The zero-point energy of springs on an open chain of three sites

Each site has a position x and a momentum p = −i∂/∂x. Enclose the lowest eigenvalue E₀ of
  (a) 2H = Σ pᵢ² + 3x₁² + 3x₂² + 3x₃² + (x₁ − x₂)² + (x₂ − x₃)²
  (b) 2H = Σ pᵢ² + 3x₁² + x₂² + x₃² + 2(x₁ − x₂)² + 4(x₂ − x₃)²
  (c) 2H = Σ pᵢ² + x₁² + x₂² + x₃² + 3(x₁ − x₂)² + 3(x₂ − x₃)²

Bounds are rounded outwards (lower ones down, upper ones up), and the rounded matrix W has its diagonal lowered where the proof needs it. Percentages come from the rounded numbers as printed.

(a) The potential is xᵀKx/2, with K = [[4, −1, 0], [−1, 5, −1], [0, −1, 4]]. Dropping the springs gives E₀ ≥ 3√3/2 ≥ 2.5980, and a product of Gaussians gives E₀ ≤ ½Σ√Kᵢᵢ = 2 + √5/2 ≤ 3.1181. The exact answer is ½ tr √K, so let W be a rounded, symmetric √K. With A = ∇ + Wx and R = K − W², 2H = A†·A + ΣWᵢᵢ + xᵀRx. If R is diagonally dominant then R ⪰ 0, and ½ tr W is a lower bound. The energy of the state exp(−xᵀWx/2) exceeds that by ¼ tr(RW⁻¹), which is at most (tr R)/(4w) if W ⪰ w > 0.

Take W = [[1.9, −0.2, 0], [−0.2, 2.1, −0.2], [0, −0.2, 1.9]].
Then R = [[0.35, −0.2, −0.04], [−0.2, 0.51, −0.2], [−0.04, −0.2, 0.35]], whose diagonal dominates by 0.11, 0.11, 0.11. So E₀ ≥ 2.95. Gershgorin's discs give w = 1.7, and E₀ ≤ 2.95 + 1.21/(4·1.7) = 2127/680 ≤ 3.1280, which does not improve on the earlier upper bound.

Take W = [[1.96, −0.24, −0.02], [−0.24, 2.2, −0.24], [−0.02, −0.24, 1.96]].
Then R = [[0.1004, −0.0064, 0.0208], [−0.0064, 0.0448, −0.0064], [0.0208, −0.0064, 0.1004]], whose diagonal dominates by 0.0732, 0.032, 0.0732. So E₀ ≥ 3.06. Gershgorin's discs give w = 1.7, and E₀ ≤ 3.06 + 0.2456/(4·1.7) ≤ 3.0962.

Hence 3.06 ≤ E₀ ≤ 3.0962, a gap of 7.3% of the upper bound on what the springs add (3.0962 − 2.598 = 0.4982). Numerically (uncertified) E₀ ≈ 3.0908, so the lower bound has 85% of the slack.

(b) Now K = [[5, −2, 0], [−2, 7, −4], [0, −4, 5]]. Without springs, E₀ ≥ 1 + √3/2 ≥ 1.8660, and a product of Gaussians gives E₀ ≤ ½Σ√Kᵢᵢ = √5 + √7/2 ≤ 3.5590.

Keeping only the diagonal and the bonds, take W = [[2, −0.5, 0], [−0.5, 2.3, −0.9], [0, −0.9, 1.8]].
Then R = [[0.75, 0.15, −0.45], [0.15, 0.65, −0.31], [−0.45, −0.31, 0.95]], whose diagonal dominates by 0.15, 0.19, 0.19. So E₀ ≥ 3.05. Gershgorin's discs give w = 0.9, and E₀ ≤ 3.05 + 2.35/(4·0.9) = 1333/360 ≤ 3.7028, which does not improve on the earlier upper bound.

Take W = [[2.16, −0.46, −0.1], [−0.46, 2.42, −0.9], [−0.1, −0.9, 2.02]].
Then R = [[0.1128, 0.0168, 0.004], [0.0168, 0.122, −0.05], [0.004, −0.05, 0.0996]], whose diagonal dominates by 0.092, 0.0552, 0.0456. So E₀ ≥ 3.3. Gershgorin's discs give w = 1.02, and E₀ ≤ 3.3 + 0.3344/(4·1.02) = 4312/1275 ≤ 3.3820.

Hence 3.3 ≤ E₀ ≤ 3.3820, a gap of 5.4% of the upper bound on what the springs add (3.382 − 1.866 = 1.516). Numerically E₀ ≈ 3.3399, so the upper bound has 51% of the slack.

(c) Now K = [[4, −3, 0], [−3, 7, −3], [0, −3, 4]]. Without springs, E₀ ≥ 3/2 = 1.5, and a product of Gaussians gives E₀ ≤ ½Σ√Kᵢᵢ = 2 + √7/2 ≤ 3.3229.

Keeping only the diagonal and the bonds, take W = [[1.7, −0.7, 0], [−0.7, 2.4, −0.7], [0, −0.7, 1.7]].
Then R = [[0.62, −0.13, −0.49], [−0.13, 0.26, −0.13], [−0.49, −0.13, 0.62]], whose diagonal dominates by 0, 0, 0. So E₀ ≥ 2.9. Gershgorin's discs give w = 1, and E₀ ≤ 2.9 + 1.5/(4·1) = 3.275.

Take W = [[1.84, −0.72, −0.14], [−0.72, 2.42, −0.72], [−0.14, −0.72, 1.84]].
Then R = [[0.0764, −0.0336, −0.0032], [−0.0336, 0.1068, −0.0336], [−0.0032, −0.0336, 0.0764]], whose diagonal dominates by 0.0396, 0.0396, 0.0396. So E₀ ≥ 3.05. Gershgorin's discs give w = 0.98, and E₀ ≤ 3.05 + 0.2596/(4·0.98) ≤ 3.1163.

Hence 3.05 ≤ E₀ ≤ 3.1163, a gap of 4.1% of the upper bound on what the springs add (3.1163 − 1.5 = 1.6163). Numerically E₀ ≈ 3.0811, so the upper bound has 53% of the slack.